Anticommuting sets for the transverse-field Ising model on two squares that share a corner

Each site has a spin ½ with Pauli matrices X, Y, Z, and a string is a product of these. Enclose the lowest eigenvalue E₀ of
  (a) H = Z₁Z₂ + Z₁Z₃ + Z₂Z₄ + Z₃Z₄ + Z₄Z₅ + Z₄Z₆ + Z₅Z₇ + Z₆Z₇ − 5X₁ − 2X₂ − 2X₃ − 5X₄ − 2X₅ − 2X₆ − 5X₇
  (b) H = 2Z₁Z₂ + 2Z₁Z₃ + 3Z₂Z₄ + 3Z₃Z₄ + 3Z₄Z₅ + 3Z₄Z₆ + 2Z₅Z₇ + 2Z₆Z₇ − 2X₁ − 2X₂ − 2X₃ − 2X₄ − 2X₅ − 2X₆ − 2X₇

Bounds are rounded outwards (lower ones down, upper ones up). Percentages come from the rounded numbers as printed.

(a) Giving each term its own lowest eigenvalue, E₀ ≥ −31. These terms anticommute:
  Z₁Z₂ with X₁, X₂
  Z₁Z₃ with X₁, X₃
  Z₂Z₄ with X₂, X₄
  Z₃Z₄ with X₃, X₄
  Z₄Z₅ with X₄, X₅
  Z₄Z₆ with X₄, X₆
  Z₅Z₇ with X₅, X₇
  Z₆Z₇ with X₆, X₇
A sum Σ aP of mutually anticommuting strings squares to Σ a², so it is at least −√(Σ a²). Splitting the terms into such groups,
  −5X₁ + Z₁Z₂ ≥ −√(25 + 1) = −√26
  −2X₂ + Z₂Z₄ ≥ −√(4 + 1) = −√5
  −2X₃ + Z₁Z₃ ≥ −√(4 + 1) = −√5
  −5X₄ + Z₃Z₄ ≥ −√(25 + 1) = −√26
  −2X₅ + Z₄Z₅ ≥ −√(4 + 1) = −√5
  −2X₆ + Z₄Z₆ ≥ −√(4 + 1) = −√5
  −5X₇ + Z₆Z₇ ≥ −√(25 + 1) = −√26
  Z₅Z₇ ≥ −1
and E₀ ≥ −1 − 4√5 − 3√26 ≥ −25.2414.

Putting a = ⟨P⟩ gives Σ⟨P⟩² ≤ 1 on any such set. These inequalities can be added with weights, even where the sets overlap. The weighted sets
  2 × {Z₁Z₂, X₁}
  1 × {Z₁Z₂, X₂}
  3 × {Z₁Z₃, X₁}
  1 × {Z₂Z₄, X₂}
  2 × {Z₂Z₄, X₄}
  2 × {Z₃Z₄, X₃}
  1 × {Z₃Z₄, X₄}
  2 × {Z₄Z₅, X₄}
  1 × {Z₄Z₅, X₅}
  1 × {Z₄Z₆, X₄}
  2 × {Z₄Z₆, X₆}
  1 × {Z₅Z₇, X₅}
  2 × {Z₅Z₇, X₇}
  3 × {Z₆Z₇, X₇}
add up to 3⟨Z₁Z₂⟩² + 3⟨Z₁Z₃⟩² + 3⟨Z₂Z₄⟩² + 3⟨Z₃Z₄⟩² + 3⟨Z₄Z₅⟩² + 3⟨Z₄Z₆⟩² + 3⟨Z₅Z₇⟩² + 3⟨Z₆Z₇⟩² + 5⟨X₁⟩² + 2⟨X₂⟩² + 2⟨X₃⟩² + 6⟨X₄⟩² + 2⟨X₅⟩² + 2⟨X₆⟩² + 5⟨X₇⟩² ≤ 24. By Cauchy–Schwarz, with each squared coupling divided by its coefficient in that sum,
  ⟨H⟩² ≤ 24·(1/3 + 1/3 + 1/3 + 1/3 + 1/3 + 1/3 + 1/3 + 1/3 + 25/5 + 4/2 + 4/2 + 25/6 + 4/2 + 4/2 + 25/5) = 596,
so E₀ ≥ −2√149 ≥ −24.4132.

For an upper bound, take these blocks side by side (unnormalized, with Z = 1 on ↑):
  5|↑↑⟩ + 6|↑↓⟩ + 6|↓↑⟩ + 5|↓↓⟩ on sites 1 and 3, with ⟨X₁⟩ = ⟨X₃⟩ = 60/61, ⟨Z₁⟩ = ⟨Z₃⟩ = 0, ⟨Z₁Z₃⟩ = −11/61
  5|↑↑⟩ + 6|↑↓⟩ + 6|↓↑⟩ + 5|↓↓⟩ on sites 2 and 4, with ⟨X₂⟩ = ⟨X₄⟩ = 60/61, ⟨Z₂⟩ = ⟨Z₄⟩ = 0, ⟨Z₂Z₄⟩ = −11/61
  |↑⟩ + |↓⟩ on site 5, with ⟨X₅⟩ = 1, ⟨Z₅⟩ = 0
  5|↑↑⟩ + 6|↑↓⟩ + 6|↓↑⟩ + 5|↓↓⟩ on sites 6 and 7, with ⟨X₆⟩ = ⟨X₇⟩ = 60/61, ⟨Z₆⟩ = ⟨Z₇⟩ = 0, ⟨Z₆Z₇⟩ = −11/61
A term's mean is the product of its parts' means in the blocks. This gives ⟨H⟩ = −11/61 − 11/61 − 11/61 − 5·(60/61) − 2·(60/61) − 2·(60/61) − 5·(60/61) − 2 − 2·(60/61) − 5·(60/61) = −1415/61 ≤ −23.1967.

Hence −24.4132 ≤ E₀ ≤ −23.1967, a gap of 5.2% of the trial energy's depth below the spectrum's mean (at 0). Numerically (uncertified) E₀ ≈ −23.6028, so the lower bound has 67% of the slack. In the numerical ground state the sets have Σ⟨P⟩² ≈ 0.98, 0.97, 0.98, 0.97, 0.94, 0.97, 0.94, 0.94, 0.97, 0.94, 0.97, 0.97, 0.98, 0.98. Equality in the bound would need, among other things, ⟨Z₁Z₂⟩ ≈ −0.33, ⟨Z₁Z₃⟩ ≈ −0.33 and ⟨Z₅Z₇⟩ ≈ −0.33, where that state has −0.15, −0.15 and −0.15.

(b) Term by term, E₀ ≥ −34. Grouping the terms,
  −2X₁ + 2Z₁Z₂ ≥ −√(4 + 4) = −2√2
  −2X₂ + 3Z₂Z₄ ≥ −√(4 + 9) = −√13
  −2X₃ + 2Z₁Z₃ ≥ −√(4 + 4) = −2√2
  −2X₄ + 3Z₃Z₄ ≥ −√(4 + 9) = −√13
  −2X₅ + 3Z₄Z₅ ≥ −√(4 + 9) = −√13
  −2X₆ + 3Z₄Z₆ ≥ −√(4 + 9) = −√13
  −2X₇ + 2Z₅Z₇ ≥ −√(4 + 4) = −2√2
  2Z₆Z₇ ≥ −2
and E₀ ≥ −2 − 6√2 − 4√13 ≥ −24.9075.

The weighted sets
  1 × {Z₁Z₂, X₁}
  2 × {Z₁Z₂, X₂}
  3 × {Z₁Z₃, X₁}
  2 × {Z₂Z₄, X₂}
  2 × {Z₂Z₄, X₄}
  4 × {Z₃Z₄, X₃}
  2 × {Z₄Z₅, X₄}
  2 × {Z₄Z₅, X₅}
  4 × {Z₄Z₆, X₆}
  2 × {Z₅Z₇, X₅}
  1 × {Z₅Z₇, X₇}
  3 × {Z₆Z₇, X₇}
add up to 3⟨Z₁Z₂⟩² + 3⟨Z₁Z₃⟩² + 4⟨Z₂Z₄⟩² + 4⟨Z₃Z₄⟩² + 4⟨Z₄Z₅⟩² + 4⟨Z₄Z₆⟩² + 3⟨Z₅Z₇⟩² + 3⟨Z₆Z₇⟩² + 4⟨X₁⟩² + 4⟨X₂⟩² + 4⟨X₃⟩² + 4⟨X₄⟩² + 4⟨X₅⟩² + 4⟨X₆⟩² + 4⟨X₇⟩² ≤ 28. By Cauchy–Schwarz,
  ⟨H⟩² ≤ 28·(4/3 + 4/3 + 9/4 + 9/4 + 9/4 + 9/4 + 4/3 + 4/3 + 4/4 + 4/4 + 4/4 + 4/4 + 4/4 + 4/4 + 4/4) = 1792/3,
so E₀ ≥ −16√21/3 ≥ −24.4405.

For an upper bound, take these blocks side by side:
  4|↑⟩ + |↓⟩ on site 1, with ⟨X₁⟩ = 8/17, ⟨Z₁⟩ = 15/17
  |↑⟩ + 5|↓⟩ on site 2, with ⟨X₂⟩ = 5/13, ⟨Z₂⟩ = −12/13
  |↑⟩ + 5|↓⟩ on site 3, with ⟨X₃⟩ = 5/13, ⟨Z₃⟩ = −12/13
  7|↑⟩ + |↓⟩ on site 4, with ⟨X₄⟩ = 7/25, ⟨Z₄⟩ = 24/25
  |↑⟩ + 5|↓⟩ on site 5, with ⟨X₅⟩ = 5/13, ⟨Z₅⟩ = −12/13
  |↑⟩ + 5|↓⟩ on site 6, with ⟨X₆⟩ = 5/13, ⟨Z₆⟩ = −12/13
  4|↑⟩ + |↓⟩ on site 7, with ⟨X₇⟩ = 8/17, ⟨Z₇⟩ = 15/17
This gives ⟨H⟩ = 2·(15/17)·(−12/13) + 2·(15/17)·(−12/13) + 3·(−12/13)·(24/25) + 3·(−12/13)·(24/25) + 3·(24/25)·(−12/13) + 3·(24/25)·(−12/13) + 2·(−12/13)·(15/17) + 2·(−12/13)·(15/17) − 2·(8/17) − 2·(5/13) − 2·(5/13) − 2·(7/25) − 2·(5/13) − 2·(5/13) − 2·(8/17) ≤ −22.6689.

Hence −24.4405 ≤ E₀ ≤ −22.6689, a gap of 7.8% of the trial energy's depth below the spectrum's mean (at 0). Numerically E₀ ≈ −22.8284, so the lower bound has 91% of the slack. In the ground state the sets have Σ⟨P⟩² ≈ 0.89, 0.81, 0.89, 0.96, 0.83, 0.96, 0.83, 0.96, 0.96, 0.81, 0.89, 0.89. Equality in the bound would need, among other things, ⟨X₄⟩ ≈ 0.57, ⟨X₂⟩ ≈ 0.57 and ⟨X₃⟩ ≈ 0.57, where that state has 0.21, 0.42 and 0.42.